Temple's inequality for a sextic potential in three dimensions

(a) A particle in three dimensions has H = −∇² + V with V = r⁶/10 (ħ²/2m = 1). E₀ is its lowest energy. Enclose E₀ from the mean and variance of H in simple states, with a proved bound on the next level.
(b) E₀ is its lowest energy with angular momentum ℓ = 1. The rest is as in (a).

Bounds are rounded outwards (lower ones down, upper ones up). Gaps and percentages come from the rounded numbers as printed.

(a) The ground state has no node, so work among radial states. Here ∇²ψ = ψ″ + 2ψ′/r, with weight r².

Let E₁ be the next level in this sector. The harmonic potential V₀ = 9r²/4 has levels eₙ = (3/2)(4n + 3). Since
  V − V₀ + 25/6 = r⁶/10 − 9r²/4 + 25/6 = (1/10)r²(r² − 3)² + (3/5)(r² − 21/8)² + 31/960 ≥ 0
min–max gives E₁ ≥ 21/2 − 25/6 = 19/3.

If E₁ ≥ ρ, then (H − E₀)(H − ρ) ≥ 0, so a state of mean energy η < ρ and variance σ² gives Temple's bounds η − σ²/(ρ − η) ≤ E₀ ≤ η. Take ρ = 19/3.

For ψ = φ = e^(−3r²/4), (H − 9/2)ψ = (r⁶/10 − 9r²/4)φ. Averaging over the normalized φ², ⟨rⁿ⁺²⟩/⟨rⁿ⟩ = (n + 3)/3, so ⟨r²⟩ = 1, ⟨r⁴⟩ = 5/3, ⟨r⁶⟩ = 35/9, ⟨r⁸⟩ = 35/3 and ⟨r¹²⟩ = 5005/27. Then
  (ψ, (H − 9/2)ψ) = ⟨r⁶/10 − 9r²/4⟩ = 7/18 − 9/4 = −67/36
  ‖(H − 9/2)ψ‖² = ⟨r¹²/100 − 9r⁸/20 + 81r⁴/16⟩ = 1001/540 − 21/4 + 135/16 = 10889/2160
so η = 9/2 − 67/36 = 95/36 and σ² = 10889/2160 − (67/36)² = 5111/3240. Thus E₀ ≥ 95/36 − (5111/3240)/(19/3 − 95/36) = 929/420 > 2.21.

So 2.21 ≤ E₀ ≤ 2.64, a gap of 18% of the zero-point energy. Numerically (uncertified) E₀ ≈ 2.440. On the same scale the lower bound misses it by 9.4%, and the upper by 8.2%. With the numerical E₁ ≈ 8.399 for ρ, this state would give about 2.365 (uncertified).

(b) Writing ψ = rYf(r), with Y a spherical harmonic, makes f a radial function in 5 dimensions, with ∇²f = f″ + 4f′/r and weight r⁴.

The harmonic potential V₀ = 9r²/4 has levels eₙ = (3/2)(4n + 5). Since
  V − V₀ + 25/6 = r⁶/10 − 9r²/4 + 25/6 = (1/10)r²(r² − 3)² + (3/5)(r² − 21/8)² + 31/960 ≥ 0
min–max gives E₁ ≥ 27/2 − 25/6 = 28/3.

Take ρ = 28/3.

For f = φ = e^(−3r²/4), (H − 15/2)f = (r⁶/10 − 9r²/4)φ. Averaging over the normalized φ², ⟨rⁿ⁺²⟩/⟨rⁿ⟩ = (n + 5)/3, so ⟨r²⟩ = 5/3, ⟨r⁴⟩ = 35/9, ⟨r⁶⟩ = 35/3, ⟨r⁸⟩ = 385/9 and ⟨r¹²⟩ = 25025/27. Then
  (f, (H − 15/2)f) = ⟨r⁶/10 − 9r²/4⟩ = 7/6 − 15/4 = −31/12
  ‖(H − 15/2)f‖² = ⟨r¹²/100 − 9r⁸/20 + 81r⁴/16⟩ = 1001/108 − 77/4 + 315/16 = 4193/432
so η = 15/2 − 31/12 = 59/12 and σ² = 4193/432 − (31/12)² = 655/216. Thus E₀ ≥ 59/12 − (655/216)/(28/3 − 59/12) = 8071/1908 > 4.23.

So 4.23 ≤ E₀ ≤ 4.92, a gap of 14% of the height above the bottom of the well. Numerically (uncertified) E₀ ≈ 4.760. On the same scale the lower bound misses it by 11%, and the upper by 3.4%. With the numerical E₁ ≈ 11.96 for ρ, this state would give about 4.486 (uncertified).